A lower bound worked in full for disiloxane (H₃SiOSiH₃) with Si–O at 2.8 Å, (4e, 4o)

The model geometry is D3d, with these bond lengths in Å: each Si–O 1.62; Si1–H1, Si1–H2, Si1–H3, Si2–H4, Si2–H5, Si2–H6 1.46. Angles: Si1–O–Si2 180°, H1–Si1–O 107°. Dihedrals: H1–Si1–Si2–H4 60°, H3–Si1–Si2–H4 180°. From there Si1–O and Si2–O are set to 2.8 Å, the pieces moving rigidly. H is the Coulomb Hamiltonian of 4 electrons in the 4 natural orbitals of a ¹Ag CASSCF/6-31G solution, with 19 inner orbitals (7 ag, 2 bg, 3 au, 7 bu) kept full.

Orbitals (C2h labels; main atomic weights):
1 (ag): O 2s
2 (bu): σ(Si–O); Si 3p 55%, O 2p 35%
3 (ag): nonbonding; Si 3p 81%, Si 3s 12%
4 (bu): σ*(Si–O); O 2p 64%, Si 3p 28%

With E_pq = Σ_σ a†_pσ a_qσ, and leaving out the constant energy of the nuclei and inner orbitals, H = Σ h_pq E_pq + ½ Σ (pq|rs)(E_pq E_rs − δ_qr E_ps). The integrals below, rounded to whole millihartrees (mEh), define this finite model, whose lower bounds say nothing about the continuum. Those not related to them by permutation symmetry are zero.
h₁₁ = −2578, h₂₂ = −1304, h₃₃ = −933, h₄₄ = −1530, h₁₃ = 145, h₂₄ = −499
(11|11) = 767, (22|22) = 305, (33|33) = 259, (44|44) = 534, (11|22) = 391, (11|33) = 246, (11|44) = 608, (22|33) = 258, (22|44) = 362, (33|44) = 253
(12|12) = 51, (13|13) = 13, (14|14) = 109, (23|23) = 95, (24|24) = 125, (34|34) = 48
(11|13) = −78, (11|24) = 244, (12|14) = 72, (12|23) = 22, (12|34) = −24, (13|22) = −20, (13|24) = −35, (13|33) = −1, (13|44) = −56, (14|23) = 10, (14|34) = −24, (22|24) = 75, (23|34) = −63, (24|33) = −1, (24|44) = 186

Enclose its lowest singlet energy E by a trial state and a certificate short enough to check.

Energy bounds are rounded outwards (lower ones down, upper ones up), and floors on eigenvalues and the certificate's constant are rounded down. Gaps come from the printed energies.

The determinant Φ with occupations |2200⟩ has E₀ = 2h₁₁ + 2h₂₂ + (11|11) + (22|22) + 4(11|22) − 2(12|12) = −5230. These orthogonal functions have its spin:
E₃₂²Φ/2, with coupling to Φ (23|23) = 95, lies −2h₂₂ + 2h₃₃ − (22|22) + (33|33) − 4(11|22) + 4(11|33) + 2(12|12) − 2(13|13) = 192 above it
E₄₂²Φ/2, with coupling to Φ (24|24) = 125, lies −2h₂₂ + 2h₄₄ − (22|22) + (44|44) − 4(11|22) + 4(11|44) + 2(12|12) − 2(14|14) = 529 above it
E₄₁²Φ/2, with coupling to Φ (14|14) = 109
E₃₁E₄₂Φ, with squared norm 4 and coupling to Φ 4(13|24) − 2(14|23) = −160
E₃₁²E₄₂²Φ/4, with coupling to Φ 0
On Φ and these, H − E₀ has the lower triangle [0; 95, 192; 125, 48, 529; 109, 0, 51, 1599; −160, 28, −92, 28, 3958; 0, 109, 13, 95, −160, 2013]. The coefficients 1, −0.35, −0.17, −0.06, 0.04, 0.03 give E ≤ −5230 − 78.2334/1.1623 ≤ −5297.30. Full CI, which is numerically exact, gives E ≤ −5298.704, so the correlation energy E₀ − E is 68.704 mEh.

On 4 electrons, H is a sum over pairs of K = (h + h′)/3 + v, where h and h′ act on the pair's two electrons and v is their repulsion. A singlet has on average 3 singlet and 3 triplet pairs. Each costs at least K's lowest eigenvalue for its spin (the D condition). The normalized pair 11 has 2×(−2578)/3 + 767 = −951.7, and 12 has (−2578 − 1304)/3 + 391 ± 51. Here are K's blocks, as rounded lower triangles, each with a floor on its eigenvalues that was proved by exact elimination.
Singlet 11, 13, 22, 24, 33, 44: [−951.7; −42.0, −911.3; 51.0, 31.1, −564.3; 101.8, −14.0, −129.2, −457.7; 13.0, 66.9, 95.0, −89.1, −363.0; 109.0, −33.9, 125.0, 27.8, 48.0, −486.0] ≥ −1013.7
Singlet 12, 14, 23, 34: [−852.0; 149.7, −652.3; 50.3, −59.0, −392.7; −25.0, −31.7, −230.3, −520.0] ≥ −943.4
Triplet 12, 14, 23, 34: [−954.0; 5.7, −870.3; −6.3, 11.0, −582.7; −45.0, 16.3, 104.3, −616.0] ≥ −960.7
Triplet 13, 24: [−937.3; −34.0, −707.7] ≥ −942.3
So E ≥ −3×1013.7 − 3×960.7 = −5923.2, a gap of 909% of the correlation energy.

Holes give the Q condition. The full shell has the Fock elements F₁₁ = −2578 + 767 + 2×391 − 51 + 2×246 − 13 + 2×608 − 109 = 506, F₂₂ = −1304 + 305 + 2×391 − 51 + 2×258 − 95 + 2×362 − 125 = 752, F₃₃ = −933 + 259 + 2×246 − 13 + 2×258 − 95 + 2×253 − 48 = 684, F₄₄ = −1530 + 534 + 2×608 − 109 + 2×362 − 125 + 2×253 − 48 = 1168, F₁₃ = −84 and F₂₄ = 239, and the energy tr(h + F) = −3235. Its 4 holes have −F for h and the same repulsion, and form 3 singlet and 3 triplet pairs.
Singlet 11, 13, 22, 24, 33, 44: [429.7; −70.7, −137.7; 51.0, 31.1, −196.3; 101.8, −14.0, −6.6, −153.0; 13.0, 38.2, 95.0, −89.1, −197.0; 109.0, −33.9, 125.0, 150.4, 48.0, −244.7] ≥ −423.1
Singlet 12, 14, 23, 34: [22.7; 236.3, 159.0; 30.0, −59.0, −125.7; −25.0, −52.0, −143.7, −316.3] ≥ −404.9
Triplet 12, 14, 23, 34: [−79.3; 92.3, −59.0; 14.0, 11.0, −315.7; −45.0, −4.0, 17.7, −412.3] ≥ −422.0
Triplet 13, 24: [−163.7; −34.0, −403.0] ≥ −407.8
So E ≥ −3235 − 3×423.1 − 3×422.0 = −5770.3, a gap of 686%.

Subtracting squares first does better. Let γ_pq = ⟨E_pq⟩ and Γ_pq,rs = Σ_στ ⟨a†_pσ a†_qτ a_sτ a_rσ⟩ = Γ_qp,sr = Γ_rs,pq in a real state, so that ⟨H⟩ = Σ h_pq γ_pq + ½ Σ (pr|qs) Γ_pq,rs. ‖B‖² is ⟨B†B⟩ summed over any spin components, P†_pq = a†_p↑a†_q↓ + a†_q↑a†_p↓ (one term if p = q), T†_pq creates a normalized triplet pair, and σ_pq = a†_p σ a_q with Pauli's matrices.
s₁ = ‖P†₁₄ + 0.79P†₁₂ − 0.07P†₃₄‖² = 3.258 − 1.6241γ₁₁ − 0.6241γ₂₂ − 0.0049γ₃₃ − 1.0049γ₄₄ + 0.14γ₁₃ − 1.58γ₂₄ + 0.6241Γ₁₂,₁₂ + 0.6241Γ₁₂,₂₁ + Γ₁₄,₁₄ + Γ₁₄,₄₁ + 0.0049Γ₃₄,₃₄ + 0.0049Γ₃₄,₄₃ + 1.58Γ₁₂,₁₄ − 0.1106Γ₁₂,₃₄ + 1.58Γ₁₂,₄₁ − 0.1106Γ₁₂,₄₃ − 0.14Γ₁₄,₃₄ − 0.14Γ₁₄,₄₃
s₂ = ‖P†₁₁ − 0.56P†₁₃ + 0.12P†₄₄ + 0.09P†₂₄‖² = 1.6578 − 1.3136γ₁₁ − 0.0081γ₂₂ − 0.3136γ₃₃ − 0.0225γ₄₄ + 1.12γ₁₃ − 0.0216γ₂₄ + 0.5Γ₁₁,₁₁ + 0.3136Γ₁₃,₁₃ + 0.3136Γ₁₃,₃₁ + 0.0081Γ₂₄,₂₄ + 0.0081Γ₂₄,₄₂ + 0.0072Γ₄₄,₄₄ − 1.12Γ₁₁,₁₃ + 0.18Γ₁₁,₂₄ + 0.12Γ₁₁,₄₄ − 0.1008Γ₁₃,₂₄ − 0.1008Γ₁₃,₄₂ − 0.1344Γ₁₃,₄₄ + 0.0216Γ₂₄,₄₄
s₃ = ‖σ₁₂‖² = 3γ₂₂ − 2Γ₁₂,₁₂ − Γ₁₂,₂₁
s₄ = ‖E₁₂ + 0.84E₂₃ + 0.42E₃₂‖² = 1.1764γ₂₂ + 0.7056γ₃₃ + Γ₁₂,₂₁ + 0.882Γ₂₃,₃₂ + 0.84Γ₁₂,₂₃ + 1.68Γ₁₃,₂₂ + 0.7056Γ₂₂,₃₃
s₅ = ‖σ₁₃ + 0.74σ₂₄ − 0.25σ₂₂ − 0.08σ₄₂‖² = 0.2067γ₂₂ + 3γ₃₃ + 1.6428γ₄₄ − 1.11γ₂₄ − 2Γ₁₃,₁₃ − Γ₁₃,₃₁ − 0.1875Γ₂₂,₂₂ − 1.108Γ₂₄,₂₄ − 0.554Γ₂₄,₄₂ + Γ₁₂,₂₃ + 0.5Γ₁₂,₃₂ + 0.16Γ₁₂,₃₄ + 0.32Γ₁₂,₄₃ − 2.96Γ₁₄,₂₃ − 1.48Γ₁₄,₃₂ + 0.99Γ₂₂,₂₄ + 0.3552Γ₂₂,₄₄
s₆ = ‖T†₁₄ + 0.41T†₁₂‖² = 3.5043 − 1.75215γ₁₁ − 0.25215γ₂₂ − 1.5γ₄₄ − 1.23γ₂₄ + 0.08405Γ₁₂,₁₂ − 0.08405Γ₁₂,₂₁ + 0.5Γ₁₄,₁₄ − 0.5Γ₁₄,₄₁ + 0.41Γ₁₂,₁₄ − 0.41Γ₁₂,₄₁
s₇ = ‖P†₁₁ + 0.17P†₂₄ + 0.14P†₂₂ + 0.12P†₄₄‖² = 1.0918 − γ₁₁ − 0.0485γ₂₂ − 0.0433γ₄₄ − 0.0884γ₂₄ + 0.5Γ₁₁,₁₁ + 0.0098Γ₂₂,₂₂ + 0.0289Γ₂₄,₂₄ + 0.0289Γ₂₄,₄₂ + 0.0072Γ₄₄,₄₄ + 0.14Γ₁₁,₂₂ + 0.34Γ₁₁,₂₄ + 0.12Γ₁₁,₄₄ + 0.0476Γ₂₂,₂₄ + 0.0168Γ₂₂,₄₄ + 0.0408Γ₂₄,₄₄
s₈ = ‖E₁₄ + 0.43E₂₃ + 0.19E₃₂ + 0.11E₄₁‖² = 0.0121γ₁₁ + 0.0361γ₂₂ + 0.1849γ₃₃ + γ₄₄ + 1.0121Γ₁₄,₄₁ + 0.221Γ₂₃,₃₂ + 0.22Γ₁₁,₄₄ + 0.4746Γ₁₂,₄₃ + 0.9018Γ₁₃,₄₂ + 0.1634Γ₂₂,₃₃
s₉ = ‖E₂₄ − 0.24E₁₃ + 0.2E₄₂ − 0.16E₃₁‖² = 0.0256γ₁₁ + 0.04γ₂₂ + 0.0576γ₃₃ + γ₄₄ + 0.0832Γ₁₃,₃₁ + 1.04Γ₂₄,₄₂ + 0.0768Γ₁₁,₃₃ − 0.416Γ₁₂,₃₄ − 0.544Γ₁₄,₃₂ + 0.4Γ₂₂,₄₄

In ⟨H⟩ − 160.7s₁ − 83s₂ − 35.7s₃ − 17.8s₄ − 19s₅ − 273.6s₆ − 285s₇ − 86s₈ − 91s₉, these coefficients change:
constant: −3.258×160.7 − 1.6578×83 − 3.5043×273.6 − 1.0918×285 ≥ −1931.1
γ₁₁: −2578 + 1.6241×160.7 + 1.3136×83 + 1.75215×273.6 + 285 − 0.0121×86 − 0.0256×91 ≈ −1446.96
γ₂₂: −1304 + 0.6241×160.7 + 0.0081×83 − 3×35.7 − 1.1764×17.8 − 0.2067×19 + 0.25215×273.6 + 0.0485×285 − 0.0361×86 − 0.04×91 ≈ −1258.94
γ₃₃: −933 + 0.0049×160.7 + 0.3136×83 − 0.7056×17.8 − 3×19 − 0.1849×86 − 0.0576×91 ≈ −996.89
γ₄₄: −1530 + 1.0049×160.7 + 0.0225×83 − 1.6428×19 + 1.5×273.6 + 0.0433×285 − 86 − 91 ≈ −1152.12
γ₁₃: 290 − 0.14×160.7 − 1.12×83 ≈ 174.54
γ₂₄: −998 + 1.58×160.7 + 0.0216×83 + 1.11×19 + 1.23×273.6 + 0.0884×285 ≈ −359.49
Γ₁₁,₁₁: 383.5 − 0.5×83 − 0.5×285 = 199.5
Γ₁₂,₁₂: 391 − 0.6241×160.7 + 2×35.7 − 0.08405×273.6 ≈ 339.11
Γ₁₂,₂₁: 51 − 0.6241×160.7 + 35.7 − 17.8 + 0.08405×273.6 ≈ −8.4
Γ₁₃,₁₃: 246 − 0.3136×83 + 2×19 ≈ 257.97
Γ₁₃,₃₁: 13 − 0.3136×83 + 19 − 0.0832×91 = −1.6
Γ₁₄,₁₄: 608 − 160.7 − 0.5×273.6 = 310.5
Γ₁₄,₄₁: 109 − 160.7 + 0.5×273.6 − 1.0121×86 ≈ −1.94
Γ₂₂,₂₂: 152.5 + 0.1875×19 − 0.0098×285 ≈ 153.27
Γ₂₃,₃₂: 95 − 0.882×17.8 − 0.221×86 ≈ 60.29
Γ₂₄,₂₄: 362 − 0.0081×83 + 1.108×19 − 0.0289×285 ≈ 374.14
Γ₂₄,₄₂: 125 − 0.0081×83 + 0.554×19 − 0.0289×285 − 1.04×91 ≈ 31.98
Γ₃₄,₃₄: 253 − 0.0049×160.7 ≈ 252.21
Γ₃₄,₄₃: 48 − 0.0049×160.7 ≈ 47.21
Γ₄₄,₄₄: 267 − 0.0072×83 − 0.0072×285 ≈ 264.35
Γ₁₁,₁₃: −156 + 1.12×83 = −63.04
Γ₁₁,₂₂: 51 − 0.14×285 = 11.1
Γ₁₁,₂₄: 144 − 0.18×83 − 0.34×285 = 32.16
Γ₁₁,₃₃: 13 − 0.0768×91 ≈ 6.01
Γ₁₁,₄₄: 109 − 0.12×83 − 0.12×285 − 0.22×86 = 45.92
Γ₁₂,₁₄: 488 − 1.58×160.7 − 0.41×273.6 ≈ 121.92
Γ₁₂,₂₃: 44 − 0.84×17.8 − 19 ≈ 10.05
Γ₁₂,₃₂: −40 − 0.5×19 = −49.5
Γ₁₂,₃₄: −70 + 0.1106×160.7 − 0.16×19 + 0.416×91 ≈ −17.41
Γ₁₂,₄₁: 144 − 1.58×160.7 + 0.41×273.6 = 2.27
Γ₁₂,₄₃: 20 + 0.1106×160.7 − 0.32×19 − 0.4746×86 ≈ −9.12
Γ₁₃,₂₂: 44 − 1.68×17.8 ≈ 14.1
Γ₁₃,₂₄: −48 + 0.1008×83 ≈ −39.63
Γ₁₃,₄₂: 20 + 0.1008×83 − 0.9018×86 ≈ −49.19
Γ₁₃,₄₄: −48 + 0.1344×83 ≈ −36.84
Γ₁₄,₂₃: −48 + 2.96×19 = 8.24
Γ₁₄,₃₂: −70 + 1.48×19 + 0.544×91 ≈ 7.62
Γ₁₄,₃₄: −112 + 0.14×160.7 ≈ −89.5
Γ₁₄,₄₃: −48 + 0.14×160.7 ≈ −25.5
Γ₂₂,₂₄: 150 − 0.99×19 − 0.0476×285 ≈ 117.62
Γ₂₂,₃₃: 95 − 0.7056×17.8 − 0.1634×86 ≈ 68.39
Γ₂₂,₄₄: 125 − 0.3552×19 − 0.0168×285 − 0.4×91 ≈ 77.06
Γ₂₄,₄₄: 372 − 0.0216×83 − 0.0408×285 ≈ 358.58
Sharing each, unrounded, among its equal moments gives new integrals, and a new K.
Singlet 11, 13, 22, 24, 33, 44: [−565.64; −3.44, −558.24; 11.10, 9.97, −532.75; 22.74, −44.41, −1.56, −397.56; 6.01, 39.73, 68.39, −89.10, −405.59; 45.92, −26.05, 77.06, 168.82, 48.00, −239.38] ≥ −572.46
Singlet 12, 14, 23, 34: [−571.25; 2.18, −557.80; 9.36, 7.93, −433.65; −13.27, −28.41, −123.91, −416.91] ≥ −572.53
Triplet 12, 14, 23, 34: [−554.46; −0.09, −553.92; 0.68, 0.31, −554.24; −4.14, −2.91, −2.09, −511.33] ≥ −555.28
Triplet 13, 24: [−555.04; 4.78, −461.52] ≥ −555.29
So E ≥ −1931.1 − 3×572.53 − 3×555.29 = −5314.56, a gap of 23%, and with the short trial state −5314.56 ≤ E ≤ −5297.30.

What each square buys, with the weights optimized afresh each time:
square | E ≥ with those up to it | E ≥ with all but it
s₁ | −5767 | −5634
s₂ | −5693 | −5417.5
s₃ | −5662 | −5410.8
s₄ | −5635 | −5346.2
s₅ | −5631 | −5354.7
s₆ | −5472.6 | −5631
s₇ | −5382.5 | −5451.7
s₈ | −5339.3 | −5382.5
s₉ | −5314.2 | −5339.3

A semidefinite program over all squares of aa, a†a† and a†a (DQG) certifies −5300.701 (a gap of 2.9%, in 0.04 s). Adding T1 and T2′, the sums of two squares of cubic operators whose three-electron terms cancel, gives −5298.705 (within 0.002 mEh).